Two equal rooms joined by three doors

The hard box 0 < x < 18, 0 < y < 9 has a thin hard wall at x = 9, open for 0 < y < 2, 4 < y < 5 and 6 < y < 8. Bound the lowest levels of the continuum −∇².

Bounds, including those on the lowest level's shift, are rounded outwards (lower ones down, upper ones up). Gaps and the shift come from the printed numbers.

Without the wall, the first levels are 5π²/324 = 0.1523 and 2π²/81 = 0.2436939. With the doors shut, the first is 2π²/81 = 0.2436939. At energy E, the mode sin qy with q = mπ/9 has κ = √(q² − E), and with unit value at the wall and zero at both ends, its slope drops there by D = 2κ coth 9κ.

Weinstein's method lowers the levels by relaxing ψ = 0 on the wall to the single condition ∫gψ dy = 0. Take g = 7 on (2, 2.25), 5 on (2.25, 3.75), 11 on (3.75, 4), 11 on (5, 5.25), 6 on (5.25, 5.75), 12 on (5.75, 6), 7 on (8, 8.25) and 1 on (8.25, 9), so that G = ∫g sin qy dy = [7 cos(2q) − 2 cos(9q/4) + 6 cos(15q/4) − 11 cos(4q) + 11 cos(5q) − 5 cos(21q/4) + 6 cos(23q/4) − 12 cos(6q) + 7 cos(8q) − 6 cos(33q/4) − cos(9q)]/q. At E = 0.234:

m | κ | D | G | G²/D ≤
1 | 0.334893i | −5.222 | 19.070 | −69.64
2 | 0.5034 | 1.007 | 2.376 | 5.61
3 | 0.9288 | 1.858 | −3.176 | 5.43
4 | 1.310 | 2.620 | −1.364 | 0.72
5 | 1.677 | 3.354 | −3.746 | 4.19
6 | 2.038 | 4.076 | −7.068 | 12.26
7 | 2.395 | 4.790 | 8.669 | 15.69
8 | 2.7503 | 5.501 | −0.485 | 0.05
9 | 3.104 | 6.208 | −4.022 | 2.61
10 | 3.457 | 6.914 | 3.409 | 1.69

The later terms add at most 15.49, for a total of at most −5.9. A negative total means that the constraint removes the one level below E, so λ₁ ≥ 0.234. From above, let ψ solve −∇²ψ = Eψ in each room. Across the doors it is piecewise linear, with 0 at the ends and 3 at 1, 3 at 1.5, 5 at 4.5, 6 at 6.5, 6 at 7 and 5 at 7.5. Its transform is F = [3 sin(q) + 6 sin(3q/2) − 6 sin(2q) − 10 sin(4q) + 20 sin(9q/2) − 10 sin(5q) − 12 sin(6q) + 12 sin(13q/2) + 2 sin(7q) + 8 sin(15q/2) − 10 sin(8q)]/q². At E = 0.238:

m | κ | D | F | F²D ≤
1 | 0.340812i | −9.159 | 9.346 | −800.0
2 | 0.4994 | 0.9990 | −5.498 | 30.2
3 | 0.9266 | 1.853 | 7.1075 | 93.7
4 | 1.3083 | 2.617 | 1.050 | 2.9
5 | 1.676 | 3.352 | 2.539 | 21.7
6 | 2.037 | 4.074 | 6.515 | 173.0
7 | 2.3943 | 4.789 | −5.560 | 148.1
8 | 2.7496 | 5.499 | 1.795 | 17.8
9 | 3.1035 | 6.207 | 1.824 | 20.7
10 | 3.4564 | 6.913 | −2.131 | 31.4

The later terms add at most 150.4, for a total of at most −110.1. This has the sign of ∫|∇ψ|² − Eψ², so λ₁ ≤ 0.238. With several functions of each kind the sums become matrices, whose negative eigenvalues count the levels. The first row below starts afresh, with a constant g on each piece of wall and a single hat function in each door, and later rows subdivide these, most finely near the wall's tips. Levels that the first row already fixes to within 0.05% are left out.

functions g, ψ | λ₁ | λ₃ | λ₄ | λ₁'s gap/shift | time
3, 3 | 0.2335 to 0.2381 | 0.559 to 0.583 | 0.5944 to 0.6019 | 56% | 0.1 s
13, 11 | 0.2348 to 0.2363 | 0.5675 to 0.5737 | 0.5974 to 0.5990 | 18% | 0.2 s
24, 22 | 0.23535 to 0.23572 | 0.5697 to 0.5713 | 0.5979 to 0.5984 | 4.5% | 0.2 s
51, 49 | 0.235514 to 0.235545 | 0.5704 to 0.5706 | 0.5981 to 0.5982 | 0.38% | 0.5 s

The shift of λ₁ from the shut room is 0.008148 to 0.008180, and the table divides by the first. This shift is also the splitting from the lowest odd state, since that ignores the doors.